Building the Kantorovich potential of four electrons on 8 sites of a body-centred cubic lattice

A finite lattice model has four electrons, at most one per site. With coordinates in units of 1/√3, the sites are A (1,2,0), B (0,1,1), C (2,1,1), D (3,0,2), E (5,0,2), F (4,1,3), G (3,0,4), H (4,1,5). The Coulomb pair energy 36/r is rounded to w = 36, 31, 22, 19, 18, 14, 14, 13, 12, 11, 11 at squared distances r² = 1, 4/3, 8/3, 11/3, 4, 19/3, 20/3, 8, 9, 32/3, 35/3. The mean occupations are ρ = A 0.45, B 0.3, C 0.45, D 0.5, E 0.75, F 0.6, G 0.45, H 0.5. A plan is a mixture of configurations (lists of occupied sites) with these means, and V is the least mean repulsion of any plan. No quantum state with these occupations has less.

The pair energies are
   B  C  D  E  F  G  H
A 36 36 18 13 14 13 11
B    31 19 12 14 14 11
C       36 19 22 19 14
D          31 36 31 19
E             36 22 19
F                36 31
G                   36

Given any potential u on the sites, call a configuration's repulsion minus its sum of u its net energy. If c is the lowest of the 70 net energies, averaging gives V ≥ c + Σ u_i ρ_i. Start from the Hartree potential Σ_{j≠i} w_ij ρ_j, rounded: u = A 66, B 69, C 87, D 98, E 75, F 97, G 90, H 73. The lowest are BCFG, BDFH, with c = 136 − 69 − 87 − 97 − 90 = −207, so V ≥ −207 + 330 = 123.

If every lowest configuration has at most k electrons in a set S, but ρ(S) > k, raising u on S by δ gains δ(ρ(S) − k), until a fuller configuration ties. Each step scans many sets for an S with a large gain. It lists the configurations that are lowest, then one that ties with them soonest and its present net energy.
1. S = EF has ρ = 1.35 but gets 1 from BCFG, BDFH. BEFG has 2 there, at 134 − 69 − 75 − 97 − 90 = −197, so δ = 10. Now u = (66, 69, 87, 98, 85, 107, 90, 73), c = −217, V ≥ 126.5.
2. S = ACDE has ρ = 2.15 but gets 1 from BCFG, BDFH, BEFG. ADFH has 2 there, at 129 − 66 − 98 − 107 − 73 = −215, so δ = 2. Now u = (68, 69, 89, 100, 87, 107, 90, 73), c = −219, V ≥ 128.8.
3. S = ABCDE has ρ = 2.45 but gets 2 from ADFH, BCFG, BDFH, BEFG, CEFG. BCEF has 3 there, at 134 − 69 − 89 − 87 − 107 = −218, so δ = 1. Now u = (69, 70, 90, 101, 88, 107, 90, 73), c = −221, V ≥ 129.25.
4. S = AE has ρ = 1.2 but gets at most 1 from ADFH, BCEF, BCEG, BCFG, BDEH, BDFH, BEFG, CEFG. ADEG has 2 there, at 128 − 69 − 101 − 88 − 90 = −220, so δ = 1. Now u = (70, 70, 90, 101, 89, 107, 90, 73), c = −222, V ≥ 129.45.

The lowest configurations can now be mixed into ρ, and such a plan attains the bound:
probability | configuration | repulsion | sum of u
0.25 | ADFH | 18 + 14 + 11 + 36 + 19 + 31 = 129 | 351
0.25 | CEFG | 19 + 22 + 19 + 36 + 22 + 36 = 154 | 376
0.15 | ADEH | 18 + 13 + 11 + 31 + 19 + 19 = 111 | 333
0.15 | BCEG | 31 + 12 + 14 + 19 + 19 + 22 = 117 | 339
0.1 | BDEH | 19 + 12 + 11 + 31 + 19 + 19 = 111 | 333
0.05 | AEFG | 13 + 14 + 13 + 36 + 22 + 36 = 134 | 356
0.05 | BCEF | 31 + 12 + 14 + 19 + 22 + 36 = 134 | 356
Hence V = 0.25·129 + 0.25·154 + 0.15·111 + 0.15·117 + 0.1·111 + 0.05·134 + 0.05·134 = 129.45, which is 35.29 below the mean field, Σ_{i<j} w_ij ρ_i ρ_j = 164.74. Relative to that 35.29, the gap was 18% initially, 8.4% after step 1, 1.8% after step 2 and 0.57% after step 3.

An error in the potential leaves the bound valid, at this price:
change | a lowest configuration | change in c | change in Σ u_i ρ_i | loss
u_E + 5 | ADEG | −5 | 3.75 | 1.25
u_E − 5 | ADFH | 0 | −3.75 | 3.75
u_D + 5 | ADEG | −5 | 2.5 | 2.5
u_D − 5 | AEFG | 0 | −2.5 | 2.5
u_A + 5 | ADEG | −5 | 2.25 | 2.75
u_A − 5 | BCEF | 0 | −2.25 | 2.25
u_G + 5 | ADEG | −5 | 2.25 | 2.75
u_G − 5 | ADEH | 0 | −2.25 | 2.25